A one-dimensional cluster A₃BC with contact forces

The real line holds three bosons A of mass 2, one particle B of mass 3 and a fixed centre C. H = Σpᵢ²/2mᵢ + Σgᵢⱼδ(xᵢ − xⱼ) over ten pairs (ħ = 1), where g(AA) = 1, g(AB) = −1, g(AC) = −1 and g(BC) = −1. Is A₃BC stable, and where is the bottom E of its spectrum?

Decimal bounds, including those on the margin of stability, are rounded outwards (lower ones down, upper ones up). Percentages come from the printed bounds.

A pair of reduced mass μ has the cusp exp(−κ|x|), with κ = −μg: κ(AA) = −1 × 1 = −1, κ(AB) = 1 × 6/5 = 6/5, κ(AC) = 1 × 2 = 2 and κ(BC) = 1 × 3 = 3. So AB is bound at −½ × 6/5 × 1 = −3/5, AC is bound at −½ × 2 × 1 = −1 and BC is bound at −½ × 3 × 1 = −3/2.

Share each particle's kinetic energy equally among its attractive pairs (two for A, four for B), which then have reduced masses μ(AB) = 3, μ(AC) = 4 and μ(BC) = 12. Dropping the AA repulsion leaves E ≥ −Σμg²/2 = −33/2 = −16.5000.

Barta: E is at least the least Hψ/ψ of any positive ψ. The product ψ of the ten cusps cancels every δ, and decays in each gap at the rate a = Σκ of the pairs spanning it. With vᵢ = −∂ᵢ ln ψ/mᵢ, the ten orderings up to reflection have
ordering | a | v | Hψ/ψ = −Σ½mv² | probability, rounded to sum to 1
AAABC | 6/5, 22/5, 48/5, 9 | −3/5, −8/5, −13/5, 1/5, 0 | −487/50 | 0.0228
AAACB | 6/5, 22/5, 48/5, 33/5 | −3/5, −8/5, −13/5, 0, 11/5 | −847/50 | 0.0310
AABAC | 6/5, 22/5, 31/5, 9 | −3/5, −8/5, −3/5, −7/5, 0 | −271/50 | 0.0352
AABCA | 6/5, 22/5, 31/5, 6/5 | −3/5, −8/5, −3/5, 0, 3/5 | −191/50 | 0.2642
AACAB | 6/5, 22/5, 27/5, 33/5 | −3/5, −8/5, 0, −3/5, 11/5 | −527/50 | 0.0552
AACBA | 6/5, 22/5, 27/5, 6/5 | −3/5, −8/5, 0, 7/5, 3/5 | −311/50 | 0.3033
ABAAC | 6/5, 27/5, 31/5, 9 | −3/5, −7/5, −2/5, −7/5, 0 | −271/50 | 0.0287
ABACA | 6/5, 27/5, 31/5, 6/5 | −3/5, −7/5, −2/5, 0, 3/5 | −191/50 | 0.2153
ACAAB | 6/5, 31/5, 27/5, 33/5 | −3/5, 0, 2/5, −3/5, 11/5 | −407/50 | 0.0391
BAAAC | 33/5, 27/5, 31/5, 9 | −11/5, 3/5, −2/5, −7/5, 0 | −487/50 | 0.0052
The least value, in AAACB, proves E ≥ −847/50 = −16.9400. The probabilities go as 1/Πa, and averaging with their unrounded values gives E ≤ −5.7625.

The v need not be a gradient. Squaring ∂ᵢ + mᵢvᵢ proves E ≥ −max Σ½mv² whenever the separation speeds of two neighbours, before and after their exchange, add up to at least −2g: −2 for AA, 2 for AB, 2 for AC and 2 for BC. The centre C keeps v = 0. The optimum rounds to this, with v reversed and negated in mirror images.
ordering | v | Σ½mv²
AAABC | −0.13, −1.13, −2.13, −0.72, 0 | 6.6083
AAACB | 0, −0.85, −1.85, 0, 1.28 | 6.6026
AABAC | −0.68, −1.68, −1.36, −0.77, 0 | 6.6521
AABCA | −0.79, −1.79, −0.93, 0, 1.23 | 6.63845
AACAB | −0.29, −1.29, 0, 0.15, 1.8 | 6.6307
AACBA | −0.59, −1.59, 0, 1.07, 1.42 | 6.60995
ABAAC | −1.22, −1.67, 0.01, −0.99, 0 | 6.65195
ABACA | −1.35, −1.55, −0.41, 0, 1.01 | 6.61445
ACAAB | −0.73, 0, 0.71, −0.29, 1.91 | 6.59325
BAAAC | −1.72, 0.73, −0.27, −1.27, 0 | 6.6563
In AACBA, for instance, AA has 2 × (−1) = −2, AC has 1.59 + 0.41 = 2 with ACABA, CB has 1.07 + 0.93 = 2 with AABCA and BA has 0.35 + 1.65 = 2 with AACAB. Hence E ≥ −6.6563.

For an upper bound, let the rate in a gap depend freely on the two groups that it separates: a = 1.8 for A–A₂BC, 5.6 for B–A₃C, 9.4 for C–A₃B, 4.7 for A₂–ABC, 5.8 for AB–A₂C, 7.1 for AC–A₂B and 8.5 for BC–A₃.
ordering | probability | v | Σ½mv² | contacts Σga
AAABC | 0.0354 | −0.9, −1.45, −1.9, −0.3, 0 | 6.658 | 1.8 + 4.7 − 8.5 − 9.4 = −11.4
AAACB | 0.0595 | −0.9, −1.45, −1.9, 0, 28/15 | 11.75 | 1.8 + 4.7 − 8.5 − 5.6 = −7.6
AABAC | 0.0424 | −0.9, −1.45, −0.8, −1.15, 0 | 5.195 | 1.8 − 4.7 − 7.1 − 9.4 = −19.4
AABCA | 0.2216 | −0.9, −1.45, −0.8, 0, 0.9 | 4.683 | 1.8 − 4.7 − 7.1 − 1.8 = −11.8
AACAB | 0.0872 | −0.9, −1.45, 0, 0.1, 28/15 | 8.149 | 1.8 − 4.7 − 5.8 − 5.6 = −14.3
AACBA | 0.2712 | −0.9, −1.45, 0, 4/3, 0.9 | 6.389 | 1.8 − 4.7 − 5.8 − 1.8 = −10.5
ABAAC | 0.0344 | −0.9, −4/3, −0.65, −1.15, 0 | 5.222 | −1.8 − 5.8 + 7.1 − 9.4 = −9.9
ABACA | 0.1795 | −0.9, −4/3, −0.65, 0, 0.9 | 4.709 | −1.8 − 5.8 − 7.1 − 1.8 = −16.5
ACAAB | 0.0577 | −0.9, 0, 0.65, 0.1, 28/15 | 6.469 | −1.8 − 7.1 + 5.8 − 5.6 = −8.7
BAAAC | 0.0111 | −28/15, −0.1, −0.65, −1.15, 0 | 6.982 | −5.6 + 5.8 + 7.1 − 9.4 = −2.1
The unrounded entries give E ≤ −6.1046, and sums of 3, 8 and 24 such functions, with identical particles told apart and then symmetrized, give −6.2023, −6.2413 and −6.2651 (3.3 s).

Against E ≤ −6.2651, relative gaps are 163% for shared kinetic energy, 170% for Barta and 5.7% for the unrounded v, whose bound is −6.6198 (20 ms). Dropping the AA repulsion lowers that to −9.761. Uncertified, the optimum's multipliers (and the trial state) give probability 0.237 (0.261) to AACBA, 0.181 (0.206) to AABCA and 0.127 (0.165) to ABACA, the trial state's three likeliest orderings, while ⟨δ⟩ is 0.56 (0.76) for AA, 1.73 (1.66) for AB, 1.95 (2.00) for AC and 3.88 (3.82) for BC.

The same bound on the fragments gives thresholds of at least −5.7529 for A + A₂BC, at least −4.1611 for A₂ + ABC, at least −2.0020 for AC + A₂B, at least −1.9889 for AB + A₂C, at least −1.5836 for B + A₃C, −3/2 for BC + A₃ and at least −1.2521 for C + A₃B. So A₃BC is stable, by at least 0.5122, or about 8.2% of |E|.